Which operators carry a lower bound: 6 electrons in 6 orbitals of the molecule NC(=S)CCl

The molecule C₂H₄ClNS (SMILES NC(=S)CCl, with its heavy atoms numbered from the left). Bond lengths in Å: N–C2 1.33; C2–S 1.64. We keep 6 electrons in 6 localized RHF/6-31G orbitals, and freeze the other 50. Filled in the mean field: 1 = σ(N–C2), 2 = σ(C2–S), 3 = π(C2–S). Empty: 4 = π*(N–C2–S), 5 = σ*(C2–S), 6 = σ*(N–C2).

Let a_p and b_p remove an up and a down electron from orbital p, and E_pq = a_p†a_q + b_p†b_q. Then H = Σ h_pq E_pq + ½ Σ (pq|rs) (E_pq E_rs − δ_qr E_ps) is defined by these rounded integrals, with h_pq = h_qp and (pq|rs) = (qp|rs) = (rs|pq). Any others are set to zero. That can drop small repulsion integrals, apart from their mean field, which we add to h. With that and the rounding, this H is only a model of the active space. Energies are in millihartree.
h11 = −3206, h22 = −3137, h33 = −2161, h44 = −2253, h55 = −2038, h66 = −2000, h12 = −122, h15 = −39, h16 = 200, h25 = −238, h26 = 48, h34 = 238, h56 = 46
(11|11) = 796, (11|22) = 407, (11|33) = 283, (11|44) = 473, (11|55) = 368, (11|66) = 712, (22|22) = 668, (22|33) = 420, (22|44) = 456, (22|55) = 551, (22|66) = 439, (33|33) = 410, (33|44) = 347, (33|55) = 404, (33|66) = 296, (44|44) = 475, (44|55) = 416, (44|66) = 489, (55|55) = 511, (55|66) = 396, (66|66) = 695
(12|12) = 13, (14|14) = 22, (15|15) = 13, (16|16) = 167, (23|23) = 40, (24|24) = 28, (25|25) = 126, (26|26) = 23, (34|34) = 83, (35|35) = 21, (45|45) = 26, (46|46) = 35, (56|56) = 21
(11|15) = −10, (11|16) = 46, (11|25) = 107, (11|26) = −36, (11|34) = −106, (22|12) = 15, (22|15) = 18, (22|16) = −89, (22|25) = 73, (22|26) = 10, (22|34) = −46, (33|15) = 11, (33|16) = −41, (33|25) = −24, (33|34) = 37, (44|12) = 9, (44|16) = −56, (44|25) = 89, (44|34) = −80, (55|12) = 9, (55|15) = 13, (55|16) = −78, (55|25) = 36, (55|26) = 9, (55|34) = −12, (66|15) = −9, (66|16) = 20, (66|25) = 119, (66|26) = −24, (66|34) = −108
(12|15) = 11, (12|16) = −13, (12|25) = 9, (12|26) = −14, (12|56) = −13, (13|14) = −9, (13|46) = 11, (14|23) = −10, (14|24) = 12, (14|36) = 9, (14|45) = 10, (14|46) = −17, (15|26) = −11, (15|56) = −14, (16|25) = −41, (16|26) = −8, (16|34) = 23, (16|56) = −9, (23|24) = −19, (23|35) = −11, (23|45) = −27, (23|46) = 12, (24|35) = −13, (24|45) = 21, (24|46) = −15, (25|34) = −77, (25|56) = 10, (26|56) = 19, (36|46) = −14, (45|46) = −11

E₀ is the lowest energy of this finite-basis H for 6 electrons with total spin 0. ⟨H⟩ is linear in the moments γ_pq = ⟨E_pq⟩ and Γ(pq|rs) = ⟨E_pq E_rs⟩ − δ_qr γ_ps, the spin-free one- and two-electron reduced density matrices (RDMs). As H is real, we can take the state to be real, with γ_pq = γ_qp and Γ(pq|rs) = Γ(rs|pq) = Γ(qp|sr). Minimizing ⟨H⟩ over all values of the moments that meet a chosen set of necessary conditions is a semidefinite program, and gives a lower bound (the variational 2-RDM method, or bootstrap).

Our operators are the excitations E_pq, the triplet excitations M_pq = √6 b_p†a_q, the singlet pairs S_pq = b_q a_p + b_p a_q, the triplet pairs T_pq = √6 a_q a_p, the hole pairs S† and T†, and c_p = √2 a_p and c†. The square roots only clear fractions. Averaging a state over all directions of its spin leaves γ and Γ unchanged, so we always do so, for trial states too. Then γ and Γ determine the averages of our operators' products. Normal ordering gives
⟨E_pq†E_rs⟩ = δ_pr γ_qs + Γ(qp|rs)
⟨M_pq†M_rs⟩ = 3δ_pr γ_qs − Γ(qp|rs) − 2Γ(qs|rp)
⟨S_pq†S_rs⟩ = Γ(pr|qs) + Γ(ps|qr)
⟨T_pq†T_rs⟩ = Γ(pr|qs) − Γ(ps|qr)
For holes, add 2δ_pq w_rs + 2δ_rs w_pq − δ_ps w_rq − δ_rq w_ps to each Γ(pq|rs), where w = δ − γ.

The N-representability conditions that we impose are:
- Sum rules, two for the number of electrons and one for the total spin: R = Σ γ_pp − 6, R_pq = Σ_r Γ(pq|rr) − 5γ_pq and V_pq = Σ_r Γ(pr|rq) + γ_pq are zero.
- Box bounds: 0 ≤ γ_pp ≤ 2, 0 ≤ Γ(pp|qq) ≤ 4, and any other γ is within ±1 and Γ within ±2.
- ⟨A†A⟩ ≥ 0 for each single operator A above.
- The square O†O has ⟨O†O⟩ ≥ 0 for every real combination O of the operators in a chosen basis, so that their moment matrix ⟨A†B⟩ is positive semidefinite. It has a block for each type of operator, and the constant 1 counts as type E. Complete blocks give the P (S, T), Q (S†, T†) and G (E, M) conditions.

This H is small enough to diagonalize, so we do that first. To make a trial state, we take the main kets of the exact lowest state, and optimize and round their amplitudes. This trial state, which we don't normalize, gives an upper bound. In its kets, pq creates the singlet pair a_p†b_q† + a_q†b_p†, and pp creates a_p†b_p†.
ψ = 200|11 22 33⟩ − 23|11 22 44⟩ − 13|22 33 66⟩ − 12|11 33 55⟩ − 11|11 22 34⟩ + 8|11 25 34⟩ − 4|11 22 55⟩ − 4|11 23 45⟩ + 3|11 25 44⟩ − 3|11 33 44⟩ + 3|16 25 33⟩ − 2|11 25 33⟩ − 2|11 33 66⟩ + 2|11 44 55⟩ + 2|13 22 46⟩ − 2|22 33 44⟩ + |12 33 44⟩ − |12 33 66⟩ + |15 26 33⟩ + |22 44 66⟩ − |25 34 66⟩
Its energy is U ≈ −10846.084, and its correlation energy, counted from its first ket, is 46. The orbitals hold 1.99, 1.98, 1.96, 0.04, 0.02 and 0.01 electrons. By the gap we mean U minus the lower bound, and by a gain or loss a rise or fall of the lower bound. We also use E₀ to judge our progress and decide when to stop.

We start with all 157 operators in the basis. The bound is then −10851.14, and the gap is 5.06. Adding the T1 and T2 conditions as well, ⟨O†O + OO†⟩ ≥ 0 for every cubic O, would leave 0.881. The question is which of our operators the bound needs, if we let the gap grow to a limit of about 29. Choices are made before rounding, and ties or very near ties are broken arbitrarily. Gains, losses and computed bounds follow from the rounded gaps, so a very small gain or loss shows as zero. Moments, matrix entries, weights and other diagnostics are each rounded from unrounded values, so they can disagree in the last digits, or show as zero when small. Numbers are computed in floating point unless they are called proved. Proved bounds are rounded outwards, and the windows between them come from the printed numbers, as do percentages. By the minimizer we mean the optimal moments, taken near their analytic centre if they aren't unique.

Leaving aside the smallest blocks:
block | operators | gap without it | gap with no other block
E | 37 | 123.0 | 53.2
M | 36 | 9.20 | 415
S | 21 | 6.69 | 3234
S† | 21 | 7.04 | 3060
T | 15 | 5.07 | 8709
T† | 15 | 5.11 | 8624

The dual solution is a certificate: it writes ⟨H⟩ as the bound plus nonnegative terms, such as weighted squares. A term's slack is its value in ψ, so the slacks add up to the gap and show where the bound, or ψ, falls short. In a tight certificate, an operator's square can therefore have a large weight only if the operator nearly annihilates ψ. A certificate's split into squares isn't unique, so squares that we quote in different places can come from different splits.

These are some of the certificate's main squares:
weight | operator | slack
500 | E16 − 0.22 E22 − 0.2 E55 + 0.7 + … | 0.3
382 | E25 − 0.35 E55 − 0.33 E33 + 1.15 + … | 0.5
317 | E22 + 0.98 E55 + 0.84 E33 − 3.52 + … | 0.7
149 | M22 + 0.98 M55 + 0.88 M44 + 0.79 M33 + … | 0.4
117 | E45 − 0.64 E32 + 0.18 E35 + 0.14 E14 + … | 0.2
84 | M16 − 0.15 M25 − 0.14 M26 − 0.1 M11 + … | 0.2
54 | E34 − 0.33 E12 + 0.22 E65 + 0.21 E33 + … | 0.2
45 | M25 − 0.64 M34 + 0.33 M33 + 0.23 M11 + … | 0.1
The sum E22 + E55 counts the electrons in σ(C2–S) and σ*(C2–S) together, and that number fluctuates much less than its parts: its variance is 0.0029 in ψ, against 0.027 for E22 alone.
Since E25 puts an electron into the nearly full σ(C2–S), it nearly annihilates ψ, and its square averages to only 0.029 there.
The sum E22 + E55 counts the electrons in σ(C2–S) and σ*(C2–S) together, and that number fluctuates much less than its parts: its variance is 0.0029 in ψ, against 0.027 for E55 alone.

Losses from leaving out sum rules instead: the R_pp → 0.00; the other R_pq → 0.00; the spin rules → 0.14; all but R → 0.47.

We first remove the whole of blocks T, c and c†, which leaves a gap of 5.07. We then try removing each operator in turn, and drop E63, E66, M13, M15, M31, M35, M36, M46, M56, M63, M64, M65, M66, S14, S15, S23, S24, S26, S35, S36, S13†, S14†, S15†, S23†, S24†, S26†, S35†, S36†, S45†, S46†, T12†, T13†, T14†, T15†, T23†, T24†, T26†, T35†, T36†, T45†, T46† and T56†, which add little. That leaves a gap of 5.21. From here we remove one operator at a time. Removing an operator is like adding an infinite ε to its diagonal entry in the moment matrix. As ε grows, the bound falls at the rate Z, the operator's diagonal entry in the certificate's Gram matrix. But Z shrinks as other operators take over, at first over the range r = −Z/(dZ/dε). So Zr is a rough guide to the loss. It is usually too low, and far too low if the others can't take over fully. One extra solve gives Z and r for every operator, from the interior-point solver's Hessian on the central path at a barrier weight of gap/200. The first time, we try every removal by solving again. After that we try the four with the least Zr, five at random, and those that lost least when last tried. We take the one that loses least, and the tables show it with a random sample of the others that we tried.

Next we remove these, with the gap after each: S45 → 5.23; S13 → 5.25; S46 → 5.25; M12 → 5.28; M21 → 5.29; M51 → 5.33; S56† → 5.37; S56 → 5.43; M62 → 5.48; M42 → 5.53; M45 → 5.57; M32 → 5.58; M53 → 5.62; M41 → 5.66; S16 → 5.73.

With 73 operators left, the gap is 5.73. We try 13 removals, and show 7.
operator | Z | r | Zr | loss
E51 | 0.037 | 1.9 | 0.070 | 0.09
M11 | 37 | 0.0024 | 0.089 | 0.13
M26 | 3.0 | 0.032 | 0.10 | 0.19
S11 | 0.69 | 0.91 | 0.63 | 1.05
S25 | 3.2 | 0.027 | 0.086 | 0.15
S16† | 48 | 0.0024 | 0.12 | 0.21
S34† | 12 | 0.015 | 0.18 | 0.21
We remove E51, which moves an electron from σ(N–C2) to σ*(C2–S).

With 72 operators left, the gap is 5.82. We try 12 removals, and show 7.
operator | Z | r | Zr | loss
E11 | 3.9 | 0.026 | 0.10 | 0.15
E36 | 16 | 0.0061 | 0.10 | 0.16
E54 | 21 | 0.012 | 0.25 | 0.80
M11 | 39 | 0.0025 | 0.10 | 0.16
M26 | 2.8 | 0.031 | 0.087 | 0.19
S34 | 5.3 | 0.015 | 0.080 | 0.23
S44 | 24 | 0.027 | 0.65 | 1.35
We remove E11, which counts the electrons in σ(N–C2). That makes the constant matter more: its loss rises from 9.31 to 38.1.
The new minimizer has Γ(11|15) = 0.017 (0.000 in ψ; coefficient −20 in ⟨H⟩, counting every term with this moment). For A = E15, B = E11, C = E33 and D = 1,
⟨A†A⟩ = γ55 + Γ(15|51) = 0.0023
⟨A†B⟩ = γ15 + Γ(11|15) = 0.0239, ⟨B†B⟩ = γ11 + Γ(11|11) = 3.975
⟨A†C⟩ = Γ(15|33) = 0.0057, ⟨B†C⟩ = Γ(11|33) = 3.889, ⟨C†C⟩ = γ33 + Γ(33|33) = 3.886
⟨A†D⟩ = γ15 = 0.0065, ⟨B†D⟩ = γ11 = 1.988, ⟨C†D⟩ = γ33 = 1.951, ⟨D†D⟩ = 1
So O = A − 0.4B + 0.2C + 0.4D has ⟨O†O⟩ = −0.0041, against 0.0058 in ψ.

Next we remove E36, which leaves a gap of 6.13.

With 70 operators left, the gap is 6.13. We try 9 removals, and show 6.
operator | Z | r | Zr | loss
E22 | 337 | 0.018 | 6.1 | 13.26
E32 | 41 | 0.024 | 1.0 | 1.10
M11 | 52 | 0.0033 | 0.17 | 55.5
M26 | 2.9 | 0.030 | 0.087 | 0.12
S34 | 5.6 | 0.015 | 0.084 | 2.75
S12† | 10 | 0.010 | 0.10 | 0.17
We remove M26, which moves an electron from σ*(N–C2) to σ(C2–S) and flips its spin.
The new minimizer has Γ(16|16) = −0.142 (−0.128 in ψ; coefficient 167 in ⟨H⟩) and Γ(12|66) = −0.0018 (0.0014 in ψ; coefficient 0 in ⟨H⟩). For A = M16, B = M26, C = M61 and D = M43,
⟨A†A⟩ = 3γ66 − 2Γ(11|66) − Γ(16|61) = 0.0349
⟨A†B⟩ = −2Γ(12|66) − Γ(16|62) = 0.0054, ⟨B†B⟩ = 3γ66 − 2Γ(22|66) − Γ(26|62) = 0.014
⟨A†C⟩ = −3Γ(16|16) = 0.426, ⟨B†C⟩ = −3Γ(16|26) = −0.057, ⟨C†C⟩ = 3γ11 − 2Γ(11|66) − Γ(16|61) = 5.96
⟨A†D⟩ = −2Γ(14|36) − Γ(16|34) = 0.142, ⟨B†D⟩ = −2Γ(24|36) − Γ(26|34) = 0, ⟨C†D⟩ = −2Γ(13|46) − Γ(16|43) = 0.03, ⟨D†D⟩ = 3γ33 − 2Γ(33|44) − Γ(34|43) = 5.80
So O = A − 0.5B − 0.08C − 0.02D has ⟨O†O⟩ = −0.0048, against 0.0032 in ψ.

With 69 operators left, the gap is 6.25. We try 11 removals, and show 6.
operator | Z | r | Zr | loss
E14 | 42 | 0.010 | 0.42 | 8.52
E31 | 7.4 | 0.025 | 0.19 | 0.34
E53 | 0.19 | 0.69 | 0.13 | 0.22
S12 | 0.16 | 1.3 | 0.21 | 0.32
S25 | 3.5 | 0.032 | 0.11 | 0.22
S34† | 16 | 0.017 | 0.27 | 0.49
We remove E53, which moves an electron from π(C2–S) to σ*(C2–S).
The new minimizer has Γ(35|35) = −0.08 (−0.04 in ψ; coefficient 21 in ⟨H⟩) and Γ(14|35) = −0.05 (0.00 in ψ; coefficient 0 in ⟨H⟩). For A = E35, B = E32, C = E53 and D = E41,
⟨A†A⟩ = γ55 + Γ(35|53) = 0.0036
⟨A†B⟩ = γ25 + Γ(23|35) = −0.0055, ⟨B†B⟩ = γ22 + Γ(23|32) = 0.05
⟨A†C⟩ = Γ(35|35) = −0.083, ⟨B†C⟩ = Γ(23|53) = 0.00, ⟨C†C⟩ = γ33 + Γ(35|53) = 1.93
⟨A†D⟩ = Γ(14|35) = −0.052, ⟨B†D⟩ = Γ(14|32) = 0.00, ⟨C†D⟩ = Γ(14|53) = 0.00, ⟨D†D⟩ = γ11 + Γ(14|41) = 1.94
So O = A + 0.1B + 0.04C + 0.03D has ⟨O†O⟩ = −0.0019, against 0.0034 in ψ.

With 68 operators left, the gap is 6.47. We try 11 removals, and show 8.
operator | Z | r | Zr | loss
E12 | 46 | 0.018 | 0.83 | 3.93
E62 | 0.092 | 1.4 | 0.13 | 0.21
M14 | 2.2 | 0.045 | 0.10 | 0.25
M54 | 4.6 | 0.063 | 0.29 | 0.31
M55 | 96 | 0.0088 | 0.84 | 0.96
S25 | 3.7 | 0.030 | 0.11 | 0.24
S34 | 6.1 | 0.017 | 0.10 | 2.72
S12† | 8.8 | 0.0092 | 0.081 | 48.0
We remove E62, which moves an electron from σ(C2–S) to σ*(N–C2).
The new minimizer has Γ(16|26) = 0.032 (0.010 in ψ; coefficient −16 in ⟨H⟩) and Γ(16|16) = −0.143 (−0.128 in ψ; coefficient 167 in ⟨H⟩). For A = E26, B = E16, C = E61 and D = E62,
⟨A†A⟩ = γ66 + Γ(26|62) = 0.00219
⟨A†B⟩ = Γ(16|62) = −0.00131, ⟨B†B⟩ = γ66 + Γ(16|61) = 0.01233
⟨A†C⟩ = Γ(16|26) = 0.0317, ⟨B†C⟩ = Γ(16|16) = −0.1427, ⟨C†C⟩ = γ11 + Γ(16|61) = 1.99
⟨A†D⟩ = Γ(26|26) = −0.0406, ⟨B†D⟩ = Γ(16|26) = 0.032, ⟨C†D⟩ = γ12 + Γ(16|62) = 0.00, ⟨D†D⟩ = γ22 + Γ(26|62) = 1.97
So O = A − 0.8B − 0.07C + 0.03D has ⟨O†O⟩ = −0.00069, against 0.0021 in ψ.

Next we remove these, with the gap after each: M14 → 6.93; M54 → 7.08; M23 → 7.08; M24 → 7.08; T16† → 7.35; S25 → 7.69.

With 61 operators left, the gap is 7.69. We try 10 removals, and show 6.
operator | Z | r | Zr | loss
E13 | 20 | 0.0076 | 0.15 | 0.43
E32 | 45 | 0.060 | 2.7 | 2.12
E41 | 0.27 | 1.3 | 0.35 | 0.59
S34 | 4.9 | 0.023 | 0.11 | 3.22
S66 | 105 | 0.014 | 1.5 | 4.34
S25† | 16 | 0.027 | 0.43 | 0.49
We remove E13, which moves an electron from π(C2–S) to σ(N–C2).
The new minimizer has Γ(13|41) = −0.12 (0.09 in ψ; coefficient −18 in ⟨H⟩), γ33 = 1.94, γ34 = −0.11, γ44 = 0.05, Γ(13|31) = −1.93 and Γ(14|41) = −0.05. For O = E13 + E14,
⟨O†O⟩ = [γ33 + Γ(13|31)] + [γ44 + Γ(14|41)] + 2[γ34 + Γ(13|41)] = 0.01 + 0.00 − 0.46 = −0.45, against 0.011 in ψ.

With 60 operators left, the gap is 8.12. We try 16 removals, and show 6.
operator | Z | r | Zr | loss
E23 | 16 | 0.0093 | 0.15 | 3.10
M11 | 42 | 0.0035 | 0.15 | 57.9
S22 | 0.30 | 2.4 | 0.72 | 1.46
S34 | 5.5 | 0.024 | 0.13 | 3.19
S25† | 19 | 0.032 | 0.61 | 0.65
T34† | 19 | 0.019 | 0.36 | 0.49
We remove T34†, which puts a triplet pair into π(C2–S) and π*(N–C2–S).
The new minimizer has γ44 = 0.052 (0.044 in ψ) and γ55 = 0.027 (0.020 in ψ). For A = T25† and B = T34†,
⟨A†A⟩ = 6 − 3γ22 − 3γ55 + Γ(22|55) − Γ(25|52) = 0.001
⟨A†B⟩ = Γ(23|54) − Γ(24|53) = 0.012, ⟨B†B⟩ = 6 − 3γ33 − 3γ44 + Γ(33|44) − Γ(34|43) = 0.001
So O = A − B has ⟨O†O⟩ = −0.022, against 0.0017 in ψ.

Next we remove T25†, which leaves a gap of 8.61.

With 58 operators left, the gap is 8.61. We try 12 removals, and show 6.
operator | Z | r | Zr | loss
1 | 4451 | 0.0019 | 8.5 | 191.7
E23 | 24 | 0.012 | 0.29 | 3.61
M11 | 45 | 0.0036 | 0.16 | 57.9
S25† | 20 | 0.029 | 0.58 | 0.68
S33† | 19 | 0.025 | 0.48 | 0.44
S55† | 0.43 | 1.8 | 0.77 | 1.10
We remove S33†, which puts a singlet pair into π(C2–S). That makes M34 matter more: its loss rises from 3.13 to 4.47.
The new minimizer has Γ(13|13) = 0.53 (0.00 in ψ; coefficient 0 in ⟨H⟩), γ11 = 1.99, γ33 = 1.95, Γ(11|11) = 1.99 and Γ(33|33) = 1.93. For O = S11† − S33†,
⟨O†O⟩ = [4 − 4γ11 + 2Γ(11|11)] + [4 − 4γ33 + 2Γ(33|33)] − 4Γ(13|13) = 0.02 + 0.06 − 2.12 = −2.04, against 0.06 in ψ.

With 57 operators left, the gap is 9.05. We try 14 removals, and show 7.
operator | Z | r | Zr | loss
M33 | 56 | 0.0083 | 0.46 | 0.51
M44 | 75 | 0.0088 | 0.66 | 1.12
M55 | 98 | 0.012 | 1.2 | 1.57
S25† | 15 | 0.027 | 0.41 | 0.53
S34† | 3.9 | 0.035 | 0.14 | 36.8
S55† | 0.33 | 2.1 | 0.69 | 1.68
S66† | 0.69 | 1.3 | 0.90 | 1.34
We remove M33, which flips the spin in π(C2–S). That makes the constant matter more: its loss rises from 200.5 to 583.
The new minimizer has Γ(23|32) = −1.919 (−1.935 in ψ; coefficient 40 in ⟨H⟩) and Γ(22|44) = 0.102 (0.075 in ψ). For A = M55, B = M22, C = M44 and D = M33,
⟨A†A⟩ = 3γ55 − 3Γ(55|55) = 0.0296
⟨A†B⟩ = −Γ(22|55) − 2Γ(25|52) = −0.0346, ⟨B†B⟩ = 3γ22 − 3Γ(22|22) = 0.0453
⟨A†C⟩ = −Γ(44|55) − 2Γ(45|54) = −0.0049, ⟨B†C⟩ = −Γ(22|44) − 2Γ(24|42) = −0.0071, ⟨C†C⟩ = 3γ44 − 3Γ(44|44) = 0.0608
⟨A†D⟩ = −Γ(33|55) − 2Γ(35|53) = 0.0051, ⟨B†D⟩ = −Γ(22|33) − 2Γ(23|32) = −0.0057, ⟨C†D⟩ = −Γ(33|44) − 2Γ(34|43) = −0.0567, ⟨D†D⟩ = 3γ33 − 3Γ(33|33) = 0.064
So O = A + 0.9B + 0.8C + 0.7D has ⟨O†O⟩ = −0.0073, against 0.0030 in ψ.

With 56 operators left, the gap is 9.56. We try 11 removals, and show 8.
operator | Z | r | Zr | loss
E56 | 46 | 0.025 | 1.2 | 12.00
E64 | 3.7 | 0.086 | 0.32 | 12.57
M44 | 10 | 0.062 | 0.62 | 1.11
M52 | 0.44 | 4.5 | 2.0 | 4.31
S12 | 0.22 | 1.9 | 0.42 | 0.83
S34 | 6.2 | 0.033 | 0.20 | 4.81
S12† | 9.2 | 0.013 | 0.12 | 48.2
S25† | 14 | 0.025 | 0.35 | 0.46
We remove S25†, which puts a singlet pair into σ(C2–S) and σ*(C2–S).
The new minimizer has Γ(13|64) = −0.018 (0.000 in ψ; coefficient 22 in ⟨H⟩) and Γ(12|65) = 0.012 (0.000 in ψ; coefficient −26 in ⟨H⟩). For A = S16†, B = S25†, C = S34† and D = S44†,
⟨A†A⟩ = 2 − γ11 − γ66 + Γ(11|66) + Γ(16|61) = 0.004
⟨A†B⟩ = Γ(12|65) + Γ(15|62) = 0.012, ⟨B†B⟩ = 2 − γ22 − γ55 + Γ(22|55) + Γ(25|52) = 0.022
⟨A†C⟩ = Γ(13|64) + Γ(14|63) = −0.007, ⟨B†C⟩ = Γ(23|54) + Γ(24|53) = 0.020, ⟨C†C⟩ = 2 − γ33 − γ44 + Γ(33|44) + Γ(34|43) = 0.039
⟨A†D⟩ = 2Γ(14|64) = 0.00, ⟨B†D⟩ = 2Γ(24|54) = 0.00, ⟨C†D⟩ = −2γ34 + 2Γ(34|44) = 0.27, ⟨D†D⟩ = 4 − 4γ44 + 2Γ(44|44) = 3.86
So O = A − 0.8B + 0.8C − 0.05D has ⟨O†O⟩ = −0.025, against 0.019 in ψ.

Next we remove these, with the gap after each: S12 → 10.83; M44 → 11.97.

With 53 operators left, the gap is 11.97. We try 11 removals, and show 6.
operator | Z | r | Zr | loss
E54 | 7.1 | 0.028 | 0.20 | 2.56
M22 | 18 | 0.031 | 0.56 | 0.84
S11 | 0.52 | 0.94 | 0.49 | 0.74
S12† | 25 | 0.015 | 0.38 | 48.2
S16† | 28 | 0.014 | 0.39 | 84.7
S22† | 47 | 0.044 | 2.1 | 0.98
We remove S11, which takes a singlet pair from σ(N–C2).
The new minimizer has Γ(26|26) = −0.109 (−0.02 in ψ; coefficient 23 in ⟨H⟩), Γ(16|16) = −0.161 (−0.128 in ψ; coefficient 167 in ⟨H⟩), Γ(11|11) = 1.98, Γ(12|12) = 0.01, Γ(15|15) = −0.042, Γ(22|22) = 1.96, Γ(25|25) = −0.127, Γ(55|55) = 0.022, Γ(56|56) = 0.0007 and Γ(66|66) = 0.0147. For O = S66 + 0.5 S55 + 0.1 S11 + 0.1 S22,
⟨O†O⟩ = 2Γ(66|66) + 0.5Γ(55|55) + 0.02Γ(11|11) + 0.02Γ(22|22) + 2Γ(56|56) + 0.4Γ(16|16) + 0.4Γ(26|26) + 0.2Γ(15|15) + 0.2Γ(25|25) + 0.04Γ(12|12) = 0.119 (diagonal) − 0.140 (cross terms) = −0.021, against 0.020 in ψ.

With 52 operators left, the gap is 12.71. We try 11 removals, and show 6.
operator | Z | r | Zr | loss
E54 | 7.4 | 0.028 | 0.21 | 2.55
M55 | 24 | 0.034 | 0.82 | 0.74
S22 | 0.37 | 2.1 | 0.78 | 1.28
S22† | 56 | 0.073 | 4.1 | 2.82
S34† | 4.7 | 0.081 | 0.38 | 36.8
S66† | 1.1 | 1.9 | 2.1 | 4.28
We remove M55, which flips the spin in σ*(C2–S).

With 51 operators left, the gap is 13.45. We try 17 removals, and show 7.
operator | Z | r | Zr | loss
E23 | 26 | 0.015 | 0.39 | 111.8
E32 | 40 | 0.10 | 4.0 | 66.3
E42 | 0.92 | 1.4 | 1.3 | 1.92
E54 | 7.4 | 0.035 | 0.26 | 2.17
M22 | 10 | 0.044 | 0.44 | 0.80
S22 | 0.36 | 2.1 | 0.76 | 1.31
S55† | 0.44 | 3.0 | 1.3 | 26.9
We remove M22, which flips the spin in σ(C2–S). That makes E22 matter more: its loss rises from 378 to 648.

With 50 operators left, the gap is 14.25. We try 10 removals, and show 7.
operator | Z | r | Zr | loss
E24 | 125 | 0.050 | 6.3 | 76.3
E42 | 1.0 | 1.5 | 1.5 | 2.06
E54 | 8.4 | 0.034 | 0.29 | 2.19
M11 | 27 | 0.014 | 0.38 | 58.0
M34 | 21 | 0.12 | 2.5 | 5.29
S22 | 0.38 | 2.0 | 0.76 | 1.31
S12† | 13 | 0.024 | 0.31 | 48.1
We remove S22, which takes a singlet pair from σ(C2–S).

Next we remove these, with the gap after each: E42 → 17.76; S44 → 20.17.

With 47 operators left, the gap is 20.17. We try 15 removals, and show 7.
operator | Z | r | Zr | loss
E41 | 0.61 | 1.8 | 1.1 | 3.00
M11 | 26 | 0.018 | 0.47 | 58.3
M16 | 114 | 0.048 | 5.5 | 7.44
M52 | 0.38 | 5.2 | 2.0 | 4.24
S55 | 34 | 0.18 | 6.1 | 38.0
S66 | 9.5 | 0.086 | 0.82 | 5.22
S66† | 1.2 | 1.9 | 2.3 | 46.8
We remove E41, which moves an electron from σ(N–C2) to π*(N–C2–S). That makes S44† matter more: its loss rises from 57.4 to 143.1.

With 46 operators left, the gap is 23.17. We try 12 removals, and show 9.
operator | Z | r | Zr | loss
E14 | 44 | 0.042 | 1.8 | 194.4
E64 | 12 | 0.41 | 4.9 | 192.9
M11 | 25 | 0.021 | 0.53 | 72.9
M52 | 0.39 | 5.1 | 2.0 | 4.11
M61 | 1.1 | 3.1 | 3.4 | 5.22
S34 | 6.5 | 0.13 | 0.85 | 5.53
S66 | 9.5 | 0.093 | 0.88 | 5.31
S16† | 33 | 0.011 | 0.36 | 84.4
S34† | 6.5 | 0.17 | 1.1 | 37.2
We remove M52, which moves an electron from σ(C2–S) to σ*(C2–S) and flips its spin.

Every removal that we try now would take the gap past our limit, so we stop. A check of all the removals shows that the cheapest, of S66, would raise it to 32.8. We end with these 45 operators, for which the bound is −10873.36 and the gap is 27.28:
Block E: all but E11, E13, E36, E41, E42, E51, E53, E62, E63 and E66
Block M: M11, M16, M25, M34, M43, M61
Block S: S33, S34, S55, S66
Block S†: S11†, S12†, S16†, S22†, S34†, S44†, S55†, S66†

Losses don't add. Two operators that can stand in for each other lose more together than the sum, and two that need each other lose less. We try a random 40 of the 624 pairs that share an orbital or a block. These are the three that lose most relative to the sum, the two that lose least, and three more at random:
A | B | without A | without B | without both
E16 | E25 | 71.1 | 349 | 600
E16 | E56 | 71.1 | 14.0 | 126.7
E21 | E64 | 108.6 | 192.2 | 243.6
E22 | E61 | 681 | 10.3 | 688
E35 | E56 | 155.0 | 14.0 | 285
E52 | E54 | 29.3 | 82.8 | 108.1
E64 | S16† | 192.2 | 84.6 | 313
M25 | M61 | 143.0 | 46.8 | 147.9

The sum-of-squares certificate for the conditions that we chose, rounded to rational numbers and verified in exact arithmetic, proves E₀ ≥ −10873.37. These are some of its main squares:
weight | operator | slack
401 | E25 − 0.3 E33 − 0.23 E34 + 0.86 + … | 1.8
334 | E22 + 0.97 E55 + 0.83 E33 − 3.63 + … | 1.5
268 | E16 − 0.15 E21 + 0.13 E12 − 0.08 E65 + … | 0.5
120 | S11† + 0.12 S22† + 0.09 S66† + 0.07 S16† + … | 1.0
101 | M16 − 0.37 M25 − 0.11 M61 − 0.04 M34 + … | 1.8
25 | M34 − 0.91 M25 − 0.22 M43 − 0.06 M61 | 2.3
Since E16 puts an electron into the nearly full σ(N–C2), it nearly annihilates ψ, and its square averages to only 0.010 there.

With the trial state, we have proved −10873.37 ≤ E₀ ≤ −10846.08, a window of 27.29, or 59% of ψ's correlation energy. Our earlier diagonalization gave E₀ ≈ −10846.88, so the lower bound is off by 26.49 and the upper by 0.80.